Glauber dynamics of the three-state Potts model on the diamond chain

Every site of the diamond chain (each hub site has 4 slanted bonds; each side site has 2 slanted bonds and 1 vertical bond) has a colour a, b or c. A configuration's weight has a factor 5/3 per slanted bond with equal colours and 4/5 per vertical bond with equal colours. At rate 1 each site is redrawn given the rest. Bound the generator's least nonzero decay rate Δ, for all large periodic systems whose length is a multiple of 6 cells.

All bounds and ranges are rounded outwards (lower limits down, upper ones up). The percentage width comes from the printed bounds.

Dobrushin's bound. A one-site difference between two coupled copies heals at rate 1. It spreads to a neighbour no faster than its influence, the total variation by which it changes that neighbour's law. So Δ ≥ 1 − Σ influence. Throughout, outside neighbours are treated as independent, even if shared or adjacent, which only adds cases. A site's law, as one neighbour (the partner) changes, with one row for each value of its odds, up to symmetry:
other neighbours | odds a:b:c without the partner | odds if the partner is a, b, c | influence (decimals rounded up)
hub site, slanted bond:
slanted abc | 1:1:1 | 5:3:3, 3:5:3, 3:3:5 | 2/11
slanted aab | 25:15:9 | 125:45:27, 25:25:9, 5:3:3 | 0.2108
slanted aaa | 125:27:27 | 625:81:81, 125:45:27, 125:27:45 | 0.1597
side site, slanted bond:
slanted a, vertical b | 25:12:15 | 125:36:45, 5:4:3, 25:12:25 | 650/3193
slanted a, vertical a | 4:3:3 | 20:9:9, 4:5:3, 4:3:5 | 11/57
side site, vertical bond:
slanted ab | 5:5:3 | 4:5:3, 5:4:3, 25:25:12 | 1/12
slanted aa | 25:9:9 | 20:9:9, 125:36:45, 125:45:36 | 315/3914
With the largest influences rounded up, weighting hub and side sites 4:3 multiplies each term by the neighbour's weight over the site's, and 1 − max(3·0.2036, (8/3)·0.2108 + 1·1/12) gives Δ ≥ 0.354.

Pairs. Minus the generator is a sum H of projectors hₓ = 1 − (conditional average over site x), which commute unless adjacent, so H² ≥ H + Σ{h,h′} over bonds. Also {h,h′} ≥ −c(th + h′/t) for any t > 0, with c the two sites' maximal correlation given the rest. The largest distinct values:
bond | their odds without each other | joint weights | c²
slanted | 25:15:9, 4:3:3 | [[500,225,225], [180,225,135], [108,81,135]] | 0.03904
slanted | 25:15:9, 25:12:15 | [[3125,900,1125], [1125,900,675], [675,324,675]] | 0.03846
slanted | 25:15:9, 25:15:12 | [[625,225,180], [225,225,108], [135,81,108]] | 0.04073
slanted | 25:15:9, 15:25:12 | [[125,125,60], [45,125,36], [27,45,36]] | 0.03919
vertical | 25:9:9, 25:9:9 | [[2500,1125,1125], [1125,324,405], [1125,405,324]] | 0.00648
vertical | 25:9:9, 5:5:3 | [[500,625,375], [225,180,135], [225,225,108]] | 0.00630
vertical | 5:5:3, 5:5:3 | [[100,125,75], [125,100,75], [75,75,36]] | 1/144
vertical | 5:5:3, 5:3:5 | [[20,15,25], [25,12,25], [15,9,12]] | 0.00572
So c ≤ 0.2019 on slanted bonds and 1/12 on vertical bonds. Then weighting hub and side sites 4:3 multiplies each term by the neighbour's weight over the site's, and 1 − max(3·0.2019, (8/3)·0.2019 + 1·1/12) gives Δ ≥ 0.378.

Clusters. A semidefinite program shares the products in H² among the bonds and the connected sets of k sites, so that each set's Σb{h,h′} + Σah is ≥ 0 for every boundary. Then Δ ≥ 1 − Σa, summed over the sets that contain a site.
k | shapes | boundary cases | Δ ≥ (each a constant) | Δ ≥ (each a depends on the neighbours) | unknowns in the latter | seconds
2 | 2 | 111 | 0.385 | 0.410 | 75 | 0.2
3 | 3 | 582 | 0.492 | 0.509 | 255 | 14
Without the positive products of non-neighbours, k = 3 gives 0.507.

Upper bound. Δ ≤ ⟨H²⟩/⟨H⟩ for any test function. Take Σεₓuₓ, with u = 0, 1, −1 on a, b, c and ε of one sign, of size 3:2 on hub and side sites. With dₓ = hₓuₓ, the ratio is 1 + 2Σ_bonds Re(ε*ε′)⟨dd′⟩/Σ_sites |ε|²⟨d²⟩. Each average lies between its extremes over all boundary conditions of a surrounding patch:
patch | ⟨d²⟩ hub | ⟨d²⟩ side | ⟨dd′⟩ slanted | ⟨dd′⟩ vertical | Δ ≤
6 sites (0.04 s) | 0.548 to 0.612 | 0.585 to 0.646 | −0.11 to −0.091 | 0.0384 to 0.0468 | 0.626
10 sites (0.08 s) | 0.58 to 0.593 | 0.621 to 0.628 | −0.105 to −0.1 | 0.0433 to 0.0443 | 0.571
12 sites (0.3 s) | 0.586 to 0.59 | 0.623 to 0.627 | −0.104 to −0.102 | 0.0436 to 0.0442 | 0.561
Per cell, the last is 1 + (−48·0.102 + 8·0.0442)/(9·0.59 + 8·0.627). So 0.509 ≤ Δ ≤ 0.561, a width of 9.3% of the upper bound.